Matching powers in a factorization for a four-term power-law potential in three dimensions

(a) A particle in three dimensions has H = −∇² + V with V = r⁴ − r² − 7r + 3/r (ħ²/2m = 1). E₀ is its lowest energy with angular momentum ℓ = 2. Choose the factorization so as to cancel as much of V as possible. Does it give E₀ exactly?
(b) As in (a), with V = r⁴ − 2r² − 7r + 6/r.
(c) As in (a), with V = r⁴ − 6r² − 7r + 18/r.

Bounds are rounded outwards (lower ones down, upper ones up). Gaps and percentages come from the rounded numbers as printed.

(a) Writing ψ = r²Yf(r), with Y a spherical harmonic, makes f a radial function in 7 dimensions, with ∇²f = f″ + 6f′/r and weight r⁶.

For real W(r), integrating ‖f′ + Wf‖² by parts gives H = A†A + U, with A = d/dr + W and U = V + div W − W², where div W = W′ + 6W/r (it is enough to treat f that vanish near r = 0). As A†A ≥ 0, E₀ ≥ inf U, and a number lies under U if the difference can be written with no negative term. Take W = ar² + br + k, and cancel the coefficients in U of
  r⁴: 1 − a² = 0, take a = 1
  r³: −2ab = −2b = 0, so b = 0
  r²: −2ak − b² − 1 = −2k − 1 = 0, so k = −1/2

With W = r² − 1/2,
  div W = 8r − 3/r and W² = r⁴ − r² + 1/4
  U = r − 1/4
  U + 1/4 = r ≥ 0
so E₀ ≥ −1/4 = −0.25, though not with equality, as U isn't constant.

It pays to cancel less. For W = 4r²/5,
  div W = 32r/5 and W² = 16r⁴/25
  U = 9r⁴/25 − r² − 3r/5 + 3/r
  r(U − 9/16) = 9r⁵/25 − r³ − 3r²/5 − 9r/16 + 3 = (r − 3/2)²(9r³/25 + 27r²/25 + 143r/100 + 63/50) + 33/200 ≥ 0
so E₀ ≥ 9/16 > 0.56.

Upper bound. The mean energy of any trial state is at least E₀. The state f = e^(−a²r²/2) has ⟨rⁿ⁺²⟩/⟨rⁿ⟩ = (n + 7)/(2a²) and ⟨r⟩ = 16/(5√π·a), and kinetic energy 7a²/2. So ⟨H⟩ = 7a²/2 + 63/(4a⁴) − 7/(2a²) − 112/(5√π·a) + 16a/(5√π), which has a minimum near a = 1.23, and a = 5/4 gives E₀ ≤ 175/32 + 4032/625 − 56/25 − 448/(25√π) + 4/√π < 1.83.

So 0.56 ≤ E₀ ≤ 1.83, a gap of 18% of the height above the bottom of the well (7.07). Numerically (uncertified) E₀ ≈ 1.294. On the same scale the lower bounds −0.25 and 0.56 miss it by 22% and 10%, and the upper by 7.6%.

(b) Take W = ar² + br + k, and cancel the coefficients in U of
  r⁴: 1 − a² = 0, take a = 1
  r³: −2ab = −2b = 0, so b = 0
  r²: −2ak − b² − 2 = −2k − 2 = 0, so k = −1

With W = r² − 1,
  div W = 8r − 6/r and W² = r⁴ − 2r² + 1
  U = r − 1
  U + 1 = r ≥ 0
so E₀ ≥ −1, though not with equality, as U isn't constant.

Upper bound. The state f = e^(−a²r²/2) has ⟨rⁿ⁺²⟩/⟨rⁿ⟩ = (n + 7)/(2a²) and ⟨r⟩ = 16/(5√π·a), and kinetic energy 7a²/2. So ⟨H⟩ = 7a²/2 + 63/(4a⁴) − 7/a² − 112/(5√π·a) + 32a/(5√π), which has a minimum near a = 1.16, and a = 5/4 gives E₀ ≤ 175/32 + 4032/625 − 112/25 − 448/(25√π) + 8/√π < 1.85.

A more flexible state does better. Take f = (1 − r/3)φ with φ = r^(15/2) e^(−6r), so that f′/φ = 2r − 53/6 + 15/(2r). Averaging over the normalized φ², ⟨rⁿ⁺¹⟩/⟨rⁿ⟩ = (n + 22)/12, so ⟨1/r²⟩ = 12/35, ⟨1/r⟩ = 4/7, ⟨r⟩ = 11/6, ⟨r²⟩ = 253/72, ⟨r³⟩ = 253/36, ⟨r⁴⟩ = 6325/432, ⟨r⁵⟩ = 82225/2592 and ⟨r⁶⟩ = 82225/1152. Then
  norm = ⟨r²/9 − 2r/3 + 1⟩ = 253/648 − 11/9 + 1 = 109/648
  kinetic = ⟨4r² − 106r/3 + 3889/36 − 265/(2r) + 225/(4r²)⟩ = 253/18 − 583/9 + 3889/36 − 530/7 + 135/7 = 221/252
  potential = ⟨r⁶/9 − 2r⁵/3 + 7r⁴/9 + 5r³/9 + 8r²/3 − 19r/3 − 4 + 6/r⟩ = 82225/10368 − 82225/3888 + 44275/3888 + 1265/324 + 253/27 − 209/18 − 4 + 24/7 = −53561/72576
and E₀ ≤ (221/252 − 53561/72576)/(109/648) = 1441/1744 < 0.83.

So −1.00 ≤ E₀ ≤ 0.83, a gap of 27% of the height above the bottom of the well (6.68). Numerically (uncertified) E₀ ≈ 0.653. On the same scale the lower bound misses it by 25%, and the upper bounds 1.85 and 0.83 by 18% and 2.6%.

(c) Take W = ar² + br + k, and cancel the coefficients in U of
  r⁴: 1 − a² = 0, take a = 1
  r³: −2ab = −2b = 0, so b = 0
  r²: −2ak − b² − 6 = −2k − 6 = 0, so k = −3

With W = r² − 3,
  div W = 8r − 18/r and W² = r⁴ − 6r² + 9
  U = r − 9
  U + 9 = r ≥ 0
so E₀ ≥ −9, though not with equality, as U isn't constant.

Upper bound. Take f = φ = r¹⁷ e^(−10r), so that f′/φ = 17/r − 10. Averaging over the normalized φ², ⟨rⁿ⁺¹⟩/⟨rⁿ⟩ = (n + 41)/20, so ⟨1/r²⟩ = 10/39, ⟨1/r⟩ = 1/2, ⟨r⟩ = 41/20, ⟨r²⟩ = 861/200 and ⟨r⁴⟩ = 407253/20000. Then
  kinetic = ⟨100 − 340/r + 289/r²⟩ = 100 − 170 + 2890/39 = 160/39
  potential = ⟨r⁴ − 6r² − 7r + 18/r⟩ = 407253/20000 − 2583/100 − 287/20 + 9 = −216347/20000
and E₀ ≤ 160/39 − 216347/20000 < −6.71.

So −9.00 ≤ E₀ ≤ −6.71, a gap of 37% of the height above the bottom of the well (6.23). Numerically (uncertified) E₀ ≈ −6.920. On the same scale the lower bound misses it by 33%, and the upper by 3.4%.